Necessary and sufficient conditions for the finite-range well (1 − r⁴)/r to bind

In the continuum in three dimensions, H = −∇² − g v(r) (ħ = 1, mass ½), with v(r) = (1 − r⁴)/r for r < 1 and v = 0 beyond. For angular momenta ℓ = 0, 1, 2, 3, 6, 7 and 12, bound the coupling at which the first bound state appears.

Bounds and their coefficients are rounded outwards (lower bounds down, sufficient couplings up). The table of lower bounds and the errors come from the printed numbers.

With t = ln r and λ = ℓ + ½, a sector binds exactly when some w(t), which stands for √r times the radial function, has ∫(w′² + λ²w²) dt < g∫q w² dt, where q = r²v. Hölder's inequality and the sharp Sobolev inequality on the line then require g^p I(p) ≥ C(2λ)^(2p−1), with I(p) = ∫q^p dt and C = p^p Γ(p)²/((p − 1)^(p−1) Γ(2p)) (Glaser–Martin–Grosse–Thirring). p = 1 is Bargmann's condition.

I(1) = ∫₀¹ [1 − r⁴] dr = 1 − 1/5 = 4/5 = 0.8, so g ≥ 5λ/2
I(5/4) ≈ 0.583885, so g ≥ 3.9655λ^(6/5)
I(3/2) ≈ 0.440664, so g ≥ 4.4100λ^(4/3)
I(2) = ∫₀¹ [r − 2r⁵ + r⁹] dr = 1/2 − 1/3 + 1/10 = 4/15 ≈ 0.266667, so g ≥ 4.4721λ^(3/2)
I(3) = ∫₀¹ [r² − 3r⁶ + 3r¹⁰ − r¹⁴] dr = 1/3 − 3/7 + 3/11 − 1/15 = 128/1155 ≈ 0.110823, so g ≥ 4.0200λ^(5/3)
I(4) = ∫₀¹ [r³ − 4r⁷ + 6r¹¹ − 4r¹⁵ + r¹⁹] dr = 1/4 − 1/2 + 1/2 − 1/4 + 1/20 = 1/20 = 0.05, so g ≥ 3.6286λ^(7/4)
I(6) = ∫₀¹ [r⁵ − 6r⁹ + 15r¹³ − 20r¹⁷ + 15r²¹ − 6r²⁵ + r²⁹] dr = 1/6 − 3/5 + 15/14 − 10/9 + 15/22 − 3/13 + 1/30 = 512/45045 ≈ 0.0113664, so g ≥ 3.1465λ^(11/6)
p → ∞ is Hardy's bound. q peaks at r ≈ 0.669, where dq/dr = 1 − 5r⁴ vanishes, and q ≤ 0.535 gives g ≥ 200λ²/107.

The resulting lower bounds on g are:
ℓ | p = 1 | 5/4 | 3/2 | 2 | 3 | 4 | 6 | ∞
0 | 1.25 | 1.72 | 1.750 | 1.58 | 1.26 | 1.07 | 0.882 | 0.467
1 | 3.75 | 6.45 | 7.57 | 8.21 | 7.90 | 7.37 | 6.61 | 4.20
2 | 6.25 | 11.9 | 14.9 | 17.6 | 18.51 | 18.0 | 16.8 | 11.6
3 | 8.75 | 17.8 | 23.4 | 29.2 | 32.4 | 32.4 | 31.2 | 22.8
6 | 16.2 | 37.4 | 53.4 | 74.1 | 91.0 | 96.0 | 97.3 | 78.9
7 | 18.7 | 44.5 | 64.7 | 91.8 | 115 | 123.3 | 126.5 | 105
12 | 31.2 | 82.1 | 127 | 197 | 270 | 301 | 322.7 | 292

As v never rises, the s wave also needs √g ∫√v dr ≥ π/2 (Calogero–Cohn), and ∫√v dr ≈ 1.86175 gives g ≥ 0.71.

Any trial w gives a sufficient coupling, the left side's integral over the right's. Calogero's has a kink at r = R, and the Sobolev optimizers are smooth.
ℓ = 0: √min(r/R, R/r) with R = 0.49 gives 1/0.47440, or 2.11. √sech(ln(r/0.41)) gives (3π/8)/0.636277, or 1.852.
ℓ = 1: min(r/R, R/r)^(3/2) with R = 0.56 gives 3/0.26504, or 11.32. sech(3 ln(r/0.49)/2) gives 4/0.460838, or 8.680.
ℓ = 2: min(r/R, R/r)^(5/2) with R = 0.59 gives 5/0.18309, or 27.4. sech²(5 ln(r/0.52)/4) gives 8/0.412157, or 19.42.
ℓ = 3: min(r/R, R/r)^(7/2) with R = 0.61 gives 7/0.13912, or 50.4. sech²(7 ln(r/0.56)/4) gives (56/5)/0.331222, or 33.82.
ℓ = 6: min(r/R, R/r)^(13/2) with R = 0.64 gives 13/0.079787, or 163.0. sech⁵(13 ln(r/0.58)/10) gives (6656/231)/0.288912, or 99.74.
ℓ = 7: min(r/R, R/r)^(15/2) with R = 0.64 gives 15/0.069644, or 216. sech⁵(3 ln(r/0.59)/2) gives (2560/77)/0.258319, or 128.71.
ℓ = 12: min(r/R, R/r)^(25/2) with R = 0.67 gives 25/0.042435, or 590. sech⁸(25 ln(r/0.62)/16) gives (163840/2431)/0.203735, or 330.9.

A validated node count gives the true thresholds, and relative errors are measured from the middle of its interval. The table has them for the better upper bound and for the best finite p above. Its last columns share out the latter's loss, unless that is negligible, between the two inequalities, in the true state (uncertified).
ℓ | between | upper bound's error | p | its error | Hölder's share | Sobolev's
0 | 1.8355 and 1.8356 | 0.90% | 3/2 | 4.7% | 86% | 14%
1 | 8.5947 and 8.5948 | 0.99% | 2 | 4.5% | 82% | 18%
2 | 19.179 and 19.180 | 1.3% | 3 | 3.5% | 78% | 22%
3 | 33.502 and 33.503 | 0.95% | 4 | 3.3% | 72% | 28%
6 | 98.761 and 98.762 | 0.99% | 6 | 1.5% | 66% | 34%
7 | 127.948 and 127.949 | 0.60% | 6 | 1.1% | 69% | 31%
12 | 329.78 and 329.79 | 0.34% | 6 | 2.1% | 64% | 36%